Two bosons in a one-dimensional trap with a point barrier

Two identical bosons A of mass 1 move on a continuous line, each in a harmonic trap with ħ = ω = 1, at whose centre sits a fixed point barrier B. Pairs repel by gδ(x − x′), with g(AA) = 2 and g(AB) = 2. E is the third level of odd parity.

Bounds are rounded outwards (lower ones down, upper ones up). Gaps come from the printed numbers.

In mass-scaled coordinates this is a plane oscillator, where a pair of reduced mass μ makes a δ line of strength γ = g√μ: 2√(1/2) = 1.4142 for AA and 2√1 = 2.0000 for AB. Each ordering fills a wedge of angle φ, with cos²φ = (1/2) × 1/1² = 1/2 (45.00°) for AAB and φ = 90° for ABA. Free levels are 2, 4, 4, 6, 6, 6, 8, 8, …, and hard cores on all three pairs give 3 + 180°/45.00° in AAB, so 4 ≤ E ≤ 7.

In the free states with (3, 0) and (1, 2) quanta along and across AA, √π V = 1.4142 × [[1, 0], [0, 1/2]] + 2 × 2.0000 × [[5/16, 0.1083], [0.1083, 7/16]] ≈ [[2.664, 0.433], [0.433, 2.457]], with eigenvalues 2.115 and 3.006, so first order estimates 4 + 3.006/√π = 5.696.

Weinstein weakens each line by letting it act on only n Hermite modes. With G their free resolvent, each negative eigenvalue of 1/γ + G(ε) is a level lifted above ε. Take ε = 4.45 and the mode x exp(−x²/2), which leaves 2.95 for the motion across. On one line G = Γ(−1.225)/2Γ(−0.725) = −0.4788. Between lines whose directions differ by θ, √π G = Σⱼ C(2j, j) 4⁻ʲ cos²ʲ⁻¹θ (cos²θ − 2j sin²θ)/(2j + 2 − ε):
AA and AB, θ = 45.00°: √(1/2) × [−1/2.45 + (1/4)/0.45 − (9/32)/1.55 − (25/128)/3.55 − (245/2048)/5.55 + …], so the whole series gives G = −0.0508
AB and the other AB, θ = 180° − 90.00°: G = 0 at a right angle.
On AA and the normalized sum of the AB modes (whose coupling to AA gains √2), 1/γ + G = [[0.7071 − 0.4788, −0.0718], [−0.0718, 0.5000 − 0.4788 + 0]], with eigenvalues −0.0013 and 0.251. Of three free levels under 4.45, two can stay, so E ≥ 4.45. At 4.5, [[0.302, −0.103], [−0.103, 0.094]] lifts zero of three, too few.

Rayleigh–Ritz with polynomials in each wedge's polar coordinates gives upper bounds. Gaps are relative to the shift from 4, about 1.16.
n | trial functions | lower | upper | gap | time
1 | hard cores | 4.45 | 7.00 | 220% | 70 ms
2 | 12 | 5.06 | 6.28 | 105% | 80 ms
4 | 40 | 5.1613 | 5.1644 | 0.27% | 90 ms
8 | 84 | 5.16394 | 5.16421 | 0.023% | 0.13 s
16 | 180 | 5.164173 | 5.164208 | 0.0030% | 0.27 s
32 | 288 | 5.1642021 | 5.1642074 | 0.00046% | 0.70 s
So 5.1642021 ≤ E ≤ 5.1642074. Eight modes give 4.583 without AA (whose trial ⟨V⟩ is 0.401) and 4.487 without AB (whose trial ⟨V⟩ is 0.381).

The same methods enclose the other low levels of this symmetry.
level | free | bounds (lower at n = 8) | all cores hard
lowest | 2 | [3.282195, 3.282264] | 1 + 180°/45.00° ≈ 5.000 in AAB
second | 4 | [4.615263, 4.615264] | 1 + 360°/90.00° ≈ 5.000 in ABA
fourth | 6 | [6.562275, 6.562276] | 3 + 360°/90.00° ≈ 7.000 in ABA
fifth | 6 | [6.956007, 6.956008] | 5 + 180°/45.00° ≈ 9.000 in AAB
sixth | 6 | [7.07597, 7.07664] | 1 + 360°/45.00° ≈ 9.000 in AAB

Scaling all couplings:
g(AA), g(AB) | lower at n = 16 | upper
0.2, 0.2 | 4.1623880 | 4.1623883
1, 1 | 4.692980 | 4.692992
4, 4 | 5.736644 | 5.736694
20, 20 | 6.6748292 | 6.6748355